Temple and Lehmann bounds for a power plus a logarithm in the g wave

In the continuum in three dimensions, H = −∇² + V(r) (ħ = 1, mass ½), with V(r) = ln r − 0.2/r. Bound the lowest level E with ℓ = 4, using N-term polynomials in r times r⁵ e^(−0.7r) or in r² times r⁵ e^(−0.05r²) as reduced radial functions. Errors are relative to the kinetic energy.

Bounds are rounded outwards (lower ones down, upper ones up), and Temple's parameter ρ is rounded down. Errors and the gap come from the printed numbers.

Temple's bound, E ≥ ⟨H⟩ − σ²/(ρ − ⟨H⟩) with σ² = ⟨H²⟩ − ⟨H⟩², follows from (H − E)(H − ρ) ≥ 0. It needs a ρ above ⟨H⟩ and no higher than the rest of this sector's spectrum. Interval arithmetic shows V + 20/r² ≥ 3.06328 + 0.11064564/sinh²(0.092r) − 1.45039104 sech²(0.092r). That Pöschl–Teller potential, a constant plus α²s(s − 1)/sinh²(αr) − α²b(b + 1) sech²(αr) with α = 0.092, s = 4.15 and b = 12.6, adds −α²(b − s − 2n)² to that constant for n nodes. It therefore has its second level at 3.06328 − (0.092·6.45)² ≈ 2.7112, so take ρ = 2.71. For reference, node counting gives 2.468792852 < E < 2.468792853, with a kinetic energy near 0.514. The tables give the N-term Ritz upper bound, that state's variance and Temple bound, and Lehmann's lower bound. Brackets give errors from the middle of the node count's interval.

For u = r⁵ e^(−0.7r), Hu/u = 6.8/r − 0.49 + ln r. ⟨1/r⟩ = 7/50 = 0.14 and ⟨ln r⟩ ≈ 2.0152804, so ⟨H⟩ ≈ 2.4772804. The square is 46.24/r² − 6.664/r + 0.2401 + ln²(r) + 13.6 ln(r)/r − 0.98 ln r, so ⟨H²⟩ ≈ 1.0070044 − 0.9329600 + 0.2401000 + 4.1565212 + 3.6466938 − 1.9749747 ≈ 6.142385 and σ² ≈ 0.005467. Temple subtracts 0.005467/0.2327 ≈ 0.02349.
With u normalized and ru added, the matrices of 1, H and H² are S ≈ [[1, 7.85714], [7.85714, 67.3469]], H ≈ [[2.47728, 19.4986], [19.4986, 168.886]] and G ≈ [[6.14238, 48.4155], [48.4155, 424.118]]. From the unrounded entries, Ritz's equation is λ² − 5.223652λ + 6.803322 ≈ 0. Lehmann's bound, the best Temple bound in the span, is the root below ρ of det(G − ρH − λ(H − ρS)), here λ² − 5.974648λ + 8.650427 ≈ 0.
N | Ritz | its σ² | its Temple bound | Lehmann
1 | 2.4773 (1.7%) | 0.00547 | 2.453 (3.1%) | 2.453 (3.1%)
2 | 2.4766 (1.5%) | 0.00647 | 2.448 (4.0%) | 2.4641 (0.91%)
3 | 2.4701 (0.25%) | 0.000874 | 2.4664 (0.47%) | 2.46835 (0.086%)
4 | 2.468867 (0.014%) | 0.000169 | 2.46816 (0.12%) | 2.46847 (0.063%)
6 | 2.4688037 (0.0021%) | 0.0000159 | 2.468737 (0.011%) | 2.468761 (0.0062%)
8 | 2.46879323 (0.000073%) | 1.40×10⁻⁶ | 2.4687874 (0.0011%) | 2.4687898 (0.00059%)
At N = 8 (0.1 s), the Ritz state's innermost 1% of probability carries 77% of σ², and its outermost 1% carries 8%. The node count's ρ = 2.718 would take Lehmann's bound to 2.4687911 (0.00034%).

For u = r⁵ e^(−0.05r²), Hu/u = −0.2/r + 1.1 − 0.01r² + ln r. ⟨1/r⟩ = 128√10/(1575√π) ≈ 0.144995484, ⟨r²⟩ = 55 and ⟨ln r⟩ ≈ 1.95683912, so ⟨H⟩ ≈ 2.47784002. The square is 0.04/r² − 0.44/r + 1.21 + 0.004r − 0.022r² + 0.0001r⁴ + ln²(r) − 0.4 ln(r)/r + 2.2 ln r − 0.02r² ln r, so ⟨H²⟩ ≈ 0.00088889 − 0.06379801 + 1.21000000 + 0.02899910 − 1.21000000 + 0.35750000 + 3.87905494 − 0.11044894 + 4.30504607 − 2.25252303 ≈ 6.1447190 and σ² ≈ 0.0050278. Temple subtracts 0.0050278/0.23216 ≈ 0.02166.
Adding r²u gives S ≈ [[1, 55], [55, 3575]], H ≈ [[2.47784, 135.926], [135.926, 8979.95]] and G ≈ [[6.14472, 336.128], [336.128, 22615.9]]. From the unrounded entries, Ritz's equation is λ² − 5.247907λ + 6.863554 ≈ 0. Lehmann's is λ² − 5.498956λ + 7.473608 ≈ 0.
N | Ritz | its σ² | its Temple bound | Lehmann
1 | 2.4779 (1.8%) | 0.00503 | 2.456 (2.5%) | 2.456 (2.5%)
2 | 2.4771 (1.6%) | 0.00497 | 2.455 (2.7%) | 2.456 (2.5%)
3 | 2.46942 (0.12%) | 0.000807 | 2.4660 (0.54%) | 2.4664 (0.47%)
4 | 2.46942 (0.12%) | 0.000792 | 2.4661 (0.52%) | 2.4665 (0.45%)
6 | 2.468875 (0.016%) | 0.000176 | 2.46814 (0.13%) | 2.46821 (0.11%)
8 | 2.468811 (0.0035%) | 0.0000543 | 2.46858 (0.041%) | 2.46860 (0.038%)
At N = 8 (0.7 s), the Ritz state's innermost 1% of probability carries 55% of σ², and its outermost 1% carries 8%.

With ρ = 2.71, the tables give at best 2.4687898 ≤ E ≤ 2.46879323, a gap of 0.00067%.